Sobolev-type inequalities for a linear-plus-cubic potential on the half-line

(a) A particle on the half-line x > 0, with ψ(0) = 0, has H = −d²/dx² + V with V = 2x³ + x/2 (ħ²/2m = 1). E₀ is its lowest energy. Bound E₀ from below by integrals over the classically allowed region.
(b) As in (a), with V = 2x³ + 4x.
(c) As in (a), with V = 2x³ + 9x.

Bounds are rounded outwards (lower ones down, upper ones up), and integrals are rounded up. Gaps and percentages come from the rounded numbers as printed.

(a) Writing ψ = xf(x) makes f a radial function in 3 dimensions, with ∇²f = f″ + 2f′/x and weight x².

On the line, a well −v binds with energy at most κ², where κ^(2p − 1) = Cₚ∫vᵖ, C₁ = 1/2, C₂ = 3/16 and C₃ = 5/36 (Keller's sharp form of Sobolev's inequality). In the variable ln x, H ≥ μ says that the well x²(μ − V) binds with κ ≤ 1/2. V increases, so for μ = V(R) it is enough that Cₚ∫x^(2p − 1)(μ − V)ᵖ dx over (0, R) is at most (1/2)^(2p − 1).

With x = Rs, μ − V = a(1 − s³) + b(1 − s), where a = 2R³ and b = R/2. Let Iₚ = ∫x^(2p − 1)(μ − V)ᵖ over (0, R).

I₁ = R²(3a/10 + b/6) = 3R⁵/5 + R³/12. At R = 1.05, with each term rounded up, that is at most 0.7658 + 0.0965 = 0.8623, within the allowed 1, so E₀ ≥ 2·1.05³ + (1/2)·1.05 = 11361/4000 > 2.840.

I₂ = R⁴(9a²/140 + 9ab/140 + b²/60) = 9R¹⁰/35 + 9R⁸/140 + R⁶/240. At R = 1.05, with each term rounded up, that is at most 0.4189 + 0.095 + 0.0056 = 0.5195, within the allowed 2/3, so E₀ ≥ 2·1.05³ + (1/2)·1.05 = 11361/4000 > 2.840.

I₃ = R⁶(a³/60 + 131a²b/5460 + 109ab²/9240 + b³/504) = 2R¹⁵/15 + 131R¹³/2730 + 109R¹¹/18480 + R⁹/4032. At R = 1, with each term rounded up, that is at most 0.1334 + 0.048 + 0.0059 + 0.0003 = 0.1876, within the allowed 9/40, so E₀ ≥ 2 + 1/2 = 5/2 = 2.5.

Upper bound. The mean energy of any trial state is at least E₀. The state f = e^(−a²x²/2) has ⟨xⁿ⁺²⟩/⟨xⁿ⟩ = (n + 3)/(2a²) and ⟨x⟩ = 2/(√π·a), and kinetic energy 3a²/2. So ⟨H⟩ = 3a²/2 + 8/(√π·a³) + 1/(√π·a), which has a minimum near a = 1.37, and a = 4/3 gives E₀ ≤ 8/3 + 27/(8√π) + 3/(4√π) = 8/3 + 33/(8√π) < 4.994.

So 2.840 ≤ E₀ ≤ 4.994, a gap of 43% of the zero-point energy. Numerically (uncertified) E₀ ≈ 4.9710. On the same scale the lower bounds 2.840, 2.840 and 2.500 miss it by 43%, 43% and 50%, and the upper by 0.46%.

(b) With x = Rs, μ − V = a(1 − s³) + b(1 − s), where a = 2R³ and b = 4R.

I₁ = R²(3a/10 + b/6) = 3R⁵/5 + 2R³/3. At R = 0.94, with each term rounded up, that is at most 0.4404 + 0.5538 = 0.9942, within the allowed 1, so E₀ ≥ 2·0.94³ + 4·0.94 > 5.4211.

I₂ = R⁴(9a²/140 + 9ab/140 + b²/60) = 9R¹⁰/35 + 18R⁸/35 + 4R⁶/15. At R = 0.94, with each term rounded up, that is at most 0.1386 + 0.3135 + 0.184 = 0.6361, within the allowed 2/3, so E₀ ≥ 2·0.94³ + 4·0.94 > 5.4211.

I₃ = R⁶(a³/60 + 131a²b/5460 + 109ab²/9240 + b³/504) = 2R¹⁵/15 + 524R¹³/1365 + 436R¹¹/1155 + 8R⁹/63. At R = 0.85, with each term rounded up, that is at most 0.0117 + 0.0465 + 0.0632 + 0.0295 = 0.1509, within the allowed 9/40, so E₀ ≥ 2·0.85³ + 4·0.85 = 18513/4000 > 4.6282.

Upper bound. The state f = e^(−a²x²/2) has ⟨xⁿ⁺²⟩/⟨xⁿ⟩ = (n + 3)/(2a²) and ⟨x⟩ = 2/(√π·a), and kinetic energy 3a²/2. So ⟨H⟩ = 3a²/2 + 8/(√π·a³) + 8/(√π·a), which has a minimum near a = 1.51, and a = 3/2 gives E₀ ≤ 27/8 + 64/(27√π) + 16/(3√π) < 7.7214.

So 5.4211 ≤ E₀ ≤ 7.7214, a gap of 30% of the zero-point energy. Numerically (uncertified) E₀ ≈ 7.71938. On the same scale the lower bounds 5.4211, 5.4211 and 4.6282 miss it by 30%, 30% and 40%, and the upper by 0.026%.

(c) With x = Rs, μ − V = a(1 − s³) + b(1 − s), where a = 2R³ and b = 9R.

I₁ = R²(3a/10 + b/6) = 3R⁵/5 + 3R³/2. At R = 0.8, with each term rounded up, that is at most 0.1967 + 0.768 = 0.9647, within the allowed 1, so E₀ ≥ 2·0.8³ + 9·0.8 = 1028/125 = 8.224.

I₂ = R⁴(9a²/140 + 9ab/140 + b²/60) = 9R¹⁰/35 + 81R⁸/70 + 27R⁶/20. At R = 0.8, with each term rounded up, that is at most 0.0277 + 0.1942 + 0.3539 = 0.5758, within the allowed 2/3, so E₀ ≥ 2·0.8³ + 9·0.8 = 1028/125 = 8.224.

I₃ = R⁶(a³/60 + 131a²b/5460 + 109ab²/9240 + b³/504) = 2R¹⁵/15 + 393R¹³/455 + 2943R¹¹/1540 + 81R⁹/56. At R = 0.75, with each term rounded up, that is at most 0.0018 + 0.0206 + 0.0808 + 0.1087 = 0.2119, within the allowed 9/40, so E₀ ≥ 2·0.75³ + 9·0.75 = 243/32 > 7.593.

Upper bound. The state f = e^(−a²x²/2) has ⟨xⁿ⁺²⟩/⟨xⁿ⟩ = (n + 3)/(2a²) and ⟨x⟩ = 2/(√π·a), and kinetic energy 3a²/2. So ⟨H⟩ = 3a²/2 + 8/(√π·a³) + 18/(√π·a), which has a minimum near a = 1.70, and a = 5/3 gives E₀ ≤ 25/6 + 216/(125√π) + 54/(5√π) < 11.235.

So 8.224 ≤ E₀ ≤ 11.235, a gap of 27% of the zero-point energy. Numerically (uncertified) E₀ ≈ 11.2215. On the same scale the lower bounds 8.224, 8.224 and 7.593 miss it by 27%, 27% and 32%, and the upper by 0.12%.